The fourth heavy-hole miniband of a Ge/SiGe superlattice with eight layers in 21.7 nm

At zero in-plane momentum, a heavy hole's envelope u(z) has H = −(d/dz) p (d/dz) + V, with p = (38.1/m) meV nm² for a relative mass m. These model layers repeat without end:

layer | material | d (nm) | V (meV) | m
1 | Si0.3Ge0.7 | 1.2 | 210 | 0.22
2 | Ge | 5 | 0 | 0.2
3 | Si0.3Ge0.7 | 1.5 | 210 | 0.22
4 | Ge | 3.5 | 0 | 0.2
5 | Si0.3Ge0.7 | 1.5 | 210 | 0.22
6 | Ge | 2.5 | 0 | 0.2
7 | Si0.3Ge0.7 | 1.5 | 210 | 0.22
8 | Ge | 5 | 0 | 0.2

Enclose miniband 4 for all Bloch vectors, in meV.

All bounds are rounded outwards (lower ones down, upper ones up). Widths, gaps and percentages come from the printed bounds.

A free (Neumann) cut lets u jump, so it can only lower the levels. A hard (Dirichlet) one forces u = 0, and can only raise them. Neither leaves any dependence on the Bloch vector. Cutting all eight interfaces leaves boxes with levels V + p(jπ/d)², from j = 0 if free and j = 1 if hard. Here p ≈ 173.2, 190.5, 173.2, 190.5, 173.2, 190.5, 173.2, 190.5 and pπ²/d² ≈ 1187, 75.21, 759.7, 153.5, 759.7, 300.8, 759.7, 75.21. Rounded outwards, the free levels start 0, 0, 0, 0, 75 and the hard ones 76, 76, 154, 301, 301.

Cutting through the middles of layers 1, 3, 5 and 7 leaves four wells.

between layers | lowest free levels ≥ | lowest hard levels ≤
1 and 3 | 28.2, 115.6 | 48.1, 192.2
3 and 5 | 45.0, 178.5 | 79.8, 318.1
5 and 7 | 62.8, 249.3 | 126.4, 502.3
7 and 1 | 28.2, 115.6 | 48.1, 192.2

Sorted, these put miniband 4 in [62.8, 126.4] and miniband 5 above 115.6, which doesn't separate them.

Each level is certified by a count. A layer's solution with end values u and w gives ⟨H − E⟩ = a(u² + w²) − 2buw, where q = √(|E − V|/p), a = pq cot qd and b = pq/sin qd (hyperbolic if E < V). Adding these forms gives an exact Schur complement, a cyclic matrix in which neighbouring interfaces couple by −b (the last by +b if u is antiperiodic). So the levels below E number Σ ⌊qd/π⌋, over layers with E > V, plus that matrix's negative pivots (Wittrick–Williams).

By Floquet theory the bottom of miniband 4 is the fourth antiperiodic level. At E = 88.8, with p and q unrounded in the later columns:

layer | E − V | q | qd | a | b
1 | −121.2 | 0.8366 | 1.004 | 189.83 | 122.65
2 | 88.8 | 0.6827 | 3.414 | 466.08 | −483.88
3 | −121.2 | 0.8366 | 1.255 | 170.52 | 89.93
4 | 88.8 | 0.6827 | 2.390 | −139.06 | 190.40
5 | −121.2 | 0.8366 | 1.255 | 170.52 | 89.93
6 | 88.8 | 0.6827 | 1.707 | −17.81 | 131.28
7 | −121.2 | 0.8366 | 1.255 | 170.52 | 89.93
8 | 88.8 | 0.6827 | 3.414 | 466.08 | −483.88

From the interface before layer 1, the diagonal is 655.91, 655.91, 636.60, 31.46, 31.46, 152.71, 152.71, 636.60 and the corner entry −483.88. These rounded entries have pivots 656, 633, 267, 1.1, −31891, 153, 40.0, 1.7, of the same signs as the exact ones, so the count is 2 + 1 = 3 and the bottom is above 88.8.

The top of miniband 4 is the fourth periodic level. At E = 91:

layer | E − V | q | qd | a | b
1 | −119 | 0.8289 | 0.995 | 189.0475 | 123.0054
2 | 91 | 0.6912 | 3.456 | 405.2140 | −426.0680
3 | −119 | 0.8289 | 1.243 | 169.6041 | 90.3156
4 | 91 | 0.6912 | 2.419 | −149.3450 | 199.0965
5 | −119 | 0.8289 | 1.243 | 169.6041 | 90.3156
6 | 91 | 0.6912 | 1.728 | −20.8539 | 133.3056
7 | −119 | 0.8289 | 1.243 | 169.6041 | 90.3156
8 | 91 | 0.6912 | 3.456 | 405.2140 | −426.0680

From the interface before layer 1, the diagonal is 594.2615, 594.2615, 574.8181, 20.2591, 20.2591, 148.7502, 148.7502, 574.8181 and the corner entry 426.0680. These rounded entries have pivots 594, 569, 256, −11.6, 3424, 146, 27.3, −0.26, of the same signs as the exact ones, so the count is 2 + 2 = 4 and the top is below 91.

Bisecting on the same count gives the levels for each choice of cut:

cut at | bottom ≥ | top ≤ | excess over the last row's width | time
every interface | 0 | 301 | 1.4×10⁴% | –
every barrier | 62.8 | 126.4 | 2844% | 0.7 s
middle of layer 1 only | 88.39 | 91.48 | 43% | 0.1 s on average
middle of layer 2 only | 59.9 | 125.3 | 2928% | –
middle of layer 3 only | 88.19 | 92.86 | 116% | –
middle of layer 4 only | 61.9 | 128.2 | 2969% | –
middle of layer 5 only | 74.0 | 100.0 | 1104% | –
middle of layer 6 only | 85.4 | 127.8 | 1863% | –
middle of layer 7 only | 79.2 | 106.2 | 1150% | –
middle of layer 8 only | 58.7 | 122.9 | 2872% | –
no cut | 88.84 | 91.00 | – | 0.1 s

The free cut in layer 5 loses about 15 at the bottom. Adding γu² just after it and subtracting γu² just before it changes nothing in the uncut crystal, but makes the bound 84.98 at γ = 120, 88.82 at γ = 230 and 76.75 at γ = 470 meV nm. These γ are chosen from the uncut crystal's edge state, as about half, once and twice its p(du/dz)/u ≈ 234 there.

With no cut, the bottom is also at most 88.85 and the top at least 90.99, so the width lies in [2.14, 2.16]. Miniband 3 ends in [58.70, 58.71], so the gap below lies in [30.13, 30.15]. Miniband 5 starts in [129.19, 129.20], so the gap above lies in [38.19, 38.21].